Ground-state positivity for a multi-spin Ising model in a transverse field on an open chain of four sites

Each site has a spin ½ with Pauli matrices X, Y, Z, and a string is a product of these. Without a trial state, bound ⟨O⟩ from below in every ground state, for
  (a) H = 2Z₁Z₂Z₃ + 2Z₂Z₃Z₄ − X₁ − 4X₂ − 4X₃ − X₄
    O = X₃
  (b) H = Z₁Z₂Z₃ + 4Z₂Z₃Z₄ − 4X₁ − X₂ − X₃ − 2X₄
    O = −Z₂Z₃Z₄
  (c) H = Z₁Z₂Z₃ + Z₂Z₃Z₄ − X₁ − 2X₂ − 2X₃ − X₄
    O = X₂
  (d) H = 2Z₁Z₂Z₃ + 2Z₂Z₃Z₄ − 2X₁ − 3X₂ − 3X₃ − 2X₄
    O = X₁

Lower bounds are rounded down. Percentages come from the rounded numbers as printed.

(a) No operator A can lower a ground state's energy E₀, so ⟨A†[H, A]⟩ = ⟨A†(H − E₀)A⟩ ≥ 0. Write Re for the Hermitian part. Squares have nonnegative means in any state. Take
  A₁ = 3Z₃ − 2iY₃
    [H, A₁] = −8Z₁Z₂X₃ − 8Z₂X₃Z₄ + 24iY₃ − 16Z₃
    Re(A₁†[H, A₁]) = −96 − 16Z₁Z₂Z₃ − 16Z₂Z₃Z₄ + 104X₃
  A₂ = 5Y₃ + 4iZ₃ + 2iZ₁Z₂X₃ + 2iZ₂X₃Z₄
    A₂†A₂ = 49 − 40X₃ + 20Z₁Z₂Z₃ + 20Z₂Z₃Z₄ + 8Z₁Z₄
Let W = 5Re(A₁†[H, A₁]) + 4A₂†A₂, and compare it with O term by term:
operator | coefficient in W | in 360·O
X₃ | 5·104 + 4·(−40) = 360 | 360
Z₁Z₂Z₃ | 5·(−16) + 4·20 = 0 | 0
Z₂Z₃Z₄ | 5·(−16) + 4·20 = 0 | 0
Z₁Z₄ | 4·8 = 32 | 0
1 | 5·(−96) + 4·49 = −284 | 0
So 360·O = W + 284 − 32Z₁Z₄. As ⟨W⟩ ≥ 0 and no string's mean exceeds 1 in size, ⟨O⟩ ≥ (284 − 32)/360 = 7/10 = 0.7.

Numerically (uncertified) the mean is 0.945, of which the bound proves 74%.

(b) A commutator with H has mean 0 in any eigenstate. Take
  A₁ = 4Z₂ − 3iY₂X₃
    [H, A₁] = 8iY₂ − 6Z₂X₃
    Re(A₁†[H, A₁]) = 50X₂ − 48X₃
  A₂ = 7Y₄ + 5iZ₂Z₃X₄ + X₂Y₄ + 5iZ₄
    [H, A₂] = 2iZ₁Y₂Z₃Y₄ − 56iZ₂Z₃X₄ − 60Y₄ − 10Y₂Z₃X₄ − 4iX₂Z₄ − 10Z₂Y₃X₄ − 28iZ₄
    Re(A₂†[H, A₂]) = −840 − 2Z₁Z₂Z₃ − 702Z₂Z₃Z₄ − 30X₂ + 56X₂X₄ + 50X₃ + 500X₄ + 10Z₁X₂Z₄ − 70Y₂Z₃Y₄ + 10Y₂Y₃Z₄ − 50Z₂Y₃Y₄
  i[H, Y₂Z₃Z₄]/2 = Z₁X₂Z₄ + 4X₂ + Z₂Z₃Z₄ − Y₂Y₃Z₄ − 2Y₂Z₃Y₄, whose mean is 0
  i[H, Z₂Z₃Y₄]/2 = 4X₄ − Y₂Z₃Y₄ − Z₂Y₃Y₄ + 2Z₂Z₃Z₄, whose mean is 0
Let W = Re(A₁†[H, A₁]) + Re(A₂†[H, A₂]) − 5(i[H, Y₂Z₃Z₄]/2) − 125(i[H, Z₂Z₃Y₄]/2):
operator | in W | in 957·O
Z₂Z₃Z₄ | −702 − 5 − 125·2 = −957 | −957
X₂ | 50 − 30 − 5·4 = 0 | 0
X₃ | −48 + 50 = 2 | 0
Z₁Z₂Z₃ | −2 | 0
X₂X₄ | 56 | 0
X₄ | 500 − 125·4 = 0 | 0
Z₁X₂Z₄ | 10 − 5 = 5 | 0
Y₂Z₃Y₄ | −70 − 5·(−2) − 125·(−1) = 65 | 0
Y₂Y₃Z₄ | 10 − 5·(−1) = 15 | 0
Z₂Y₃Y₄ | −50 − 125·(−1) = 75 | 0
1 | −840 | 0
So 957·O = W + 840 − 2X₃ + 2Z₁Z₂Z₃ − 56X₂X₄ − 5Z₁X₂Z₄ − 65Y₂Z₃Y₄ − 15Y₂Y₃Z₄ − 75Z₂Y₃Y₄. Thus ⟨O⟩ ≥ (840 − 2 − 2 − 56 − 5 − 65 − 15 − 75)/957 = 620/957 ≥ 0.6478.

Numerically the mean is 0.711, of which the bound proves 91%.

(c) Take
  A₁ = 4Z₂ − 3iY₂
    [H, A₁] = −6Z₁X₂Z₃ − 6X₂Z₃Z₄ + 16iY₂ − 12Z₂
    Re(A₁†[H, A₁]) = −96 − 18Z₁Z₂Z₃ − 18Z₂Z₃Z₄ + 100X₂
  A₂ = 3Y₂ + 2iZ₂ + iZ₁X₂Z₃ + iX₂Z₃Z₄
    A₂†A₂ = 15 − 12X₂ + 6Z₁Z₂Z₃ + 6Z₂Z₃Z₄ + 2Z₁Z₄
Let W = Re(A₁†[H, A₁]) + 3A₂†A₂:
operator | in W | in 64·O
X₂ | 100 + 3·(−12) = 64 | 64
Z₁Z₂Z₃ | −18 + 3·6 = 0 | 0
Z₂Z₃Z₄ | −18 + 3·6 = 0 | 0
Z₁Z₄ | 3·2 = 6 | 0
1 | −96 + 3·15 = −51 | 0
So 64·O = W + 51 − 6Z₁Z₄. Thus ⟨O⟩ ≥ (51 − 6)/64 = 45/64 ≥ 0.7031.

Numerically the mean is 0.959, of which the bound proves 73%.

(d) Take
  A₁ = 4Z₁ − 3iY₁
    [H, A₁] = −12X₁Z₂Z₃ + 16iY₁ − 12Z₁
    Re(A₁†[H, A₁]) = −96 − 36Z₁Z₂Z₃ + 100X₁
  A₂ = 2 + 3Z₁Z₂Z₃ − 2iY₁Z₂Z₃
    A₂†A₂ = 17 + 12Z₁Z₂Z₃ − 12X₁
Let W = Re(A₁†[H, A₁]) + 3A₂†A₂:
operator | in W | in 64·O
X₁ | 100 + 3·(−12) = 64 | 64
Z₁Z₂Z₃ | −36 + 3·12 = 0 | 0
1 | −96 + 3·17 = −45 | 0
So 64·O = W + 45. As ⟨W⟩ ≥ 0, ⟨O⟩ ≥ 45/64 ≥ 0.7031.

Numerically the mean is 0.961, of which the bound proves 73%.